(A + E)⊗e pseudo-Jahn–Teller model: bounds on ⟨N⟩

A level |s⟩ (σz = −1) and two degenerate levels |i⟩ (σz = +1) are mixed by two degenerate vibrations aᵢ. Their number of quanta, N = Σaᵢ†aᵢ, has no cut-off, and in units of one quantum
H = N + 1.5σz + Σᵢ(|s⟩⟨i| + |i⟩⟨s|)(aᵢ + aᵢ†).
Enclose ⟨N⟩ in the lowest of the states that H connects to |s⟩ with no quanta.

Bounds are rounded outwards (lower ones down, upper ones up), and pivots are rounded down. Widths come from the printed numbers.

Rotations and reflections leave one state for each N: (Σaᵢ†²)ʲ on the starting state for N = 2j, and Σaᵢ†|i⟩⟨s| on that for N = 2j+1. Raising an |s⟩ state gives Σaᵢaᵢ† = N + 2 as the squared norm, and lowering it gives N. In this chain d(n) = ⟨n|H|n⟩ and β(n) = ⟨n−1|H|n⟩², counting sites from 0.
d(2j) = 2j − 1.5, β(2j) = 2j.
d(2j+1) = (2j+1) + 1.5 = 2j + 2.5, β(2j+1) = 2j+2.
Thus d = −1.5, 2.5, 0.5, 4.5, 2.5, 6.5, 4.5, 8.5, … and β = 0, 2, 2, 4, 4, 6, 6, 8, ….

The lowest state is a trial state for H + εN, whose lowest level therefore obeys E(ε) ≤ E(0) + ε⟨N⟩. So E(0) is needed from above, and E(±ε) from below. The state ψ = (200, −81, 62, −22, 12, −4, 1) has Σψ² = 51050 and Σdψ² = −60000 + 16402.5 + 1922 + 2178 + 360 + 104 + 4.5 = −39029, and the links subtract 2(16200√2 + 5022√2 + 1364√4 + 264√4 + 48√6 + 4√6) ≥ 66791.6, so ⟨H⟩ ≤ (−39029 − 66791.6)/51050 ≤ −2.0728. Its own value of N, (6561 + 7688 + 1452 + 576 + 80 + 6)/51050 ≈ 0.321, is no bound.

For ε = 0.05, d(2j) = 2.1j − 1.5 and d(2j+1) = 2.1j + 2.55. For any weight q > 0, a link can lower the energy by at most qψ(n)² + (β/q)ψ(n−1)², by a completed square. So H ≥ diag R, with R(n) = d(n) − q(n) − β(n+1)/q(n+1) and q(0) = 0. The weights q(2j) = 0.8(2j) and q(2j+1) = 0.8(2j+2) give
R(2j) = 2.1j − 1.5 − 0.8(2j) − 1.25 = 0.5j − 2.75,
R(2j+1) = 2.1j + 2.55 − 0.8(2j+2) − 1.25 = 0.5j − 0.3.
Beyond site 6, R(n) ≥ R(8) = −0.75 ≥ x = −2.0579, so there the pivots of H − x, eliminated inwards by p(n) = d(n) − x − β(n+1)/p(n+1), are at least q(n). From q(7) = 6.4, rounding down:
p(6): 6.8579 − 8/6.4 → 5.6079
p(5): 8.8079 − 6/5.6079 → 7.7379
p(4): 4.7579 − 6/7.7379 → 3.9824
p(3): 6.7079 − 4/3.9824 → 5.7034
p(2): 2.6579 − 4/5.7034 → 1.9565
p(1): 4.6079 − 2/1.9565 → 3.5856
p(0): 0.5579 − 2/3.5856 → 0.0001
All are positive, so E(0.05) ≥ −2.0579.

For ε = −0.05, d(2j) = 1.9j − 1.5 and d(2j+1) = 1.9j + 2.45. The same q gives R(2j) = 0.3j − 2.75 and R(2j+1) = 0.3j − 0.4. Beyond site 6, R(n) ≥ R(8) = −1.55 ≥ x = −2.0903, and from q(7) = 6.4:
p(6): 6.2903 − 8/6.4 → 5.0403
p(5): 8.3403 − 6/5.0403 → 7.1498
p(4): 4.3903 − 6/7.1498 → 3.5511
p(3): 6.4403 − 4/3.5511 → 5.3138
p(2): 2.4903 − 4/5.3138 → 1.7375
p(1): 4.5403 − 2/1.7375 → 3.3892
p(0): 0.5903 − 2/3.3892 → 0.0001
So E(−0.05) ≥ −2.0903.

Hence ⟨N⟩ ≥ (−2.0579 + 2.0728)/0.05 = 0.298 and ⟨N⟩ ≤ (−2.0728 + 2.0903)/0.05 = 0.35. With more digits in the energies, and ⟨N⟩ ≈ 0.322 as the scale:
last site kept | ε | lower | upper | width/⟨N⟩
3 | ±0.1 | 0.18 | 2.86 | 8.3
3 | ±0.01 | −0.72 | 1.36 | 6.5
3 | ±0.001 | −10.0 | 10.7 | 64
6 | ±0.1 | 0.288 | 0.368 | 0.25
6 | ±0.01 | 0.312 | 0.333 | 0.065
6 | ±0.001 | 0.25 | 0.39 | 0.43
11 | ±0.1 | 0.288 | 0.367 | 0.25
11 | ±0.01 | 0.3181 | 0.3258 | 0.024
11 | ±0.001 | 0.32150 | 0.32227 | 0.0024

The curvature −E″(0) ≈ 0.76 adds about 0.76|ε| to the width at small ε, while errors in the energies are divided by |ε|. From the row with last site 11 and ε = ±0.001, 0.32150 ≤ ⟨N⟩ ≤ 0.32227.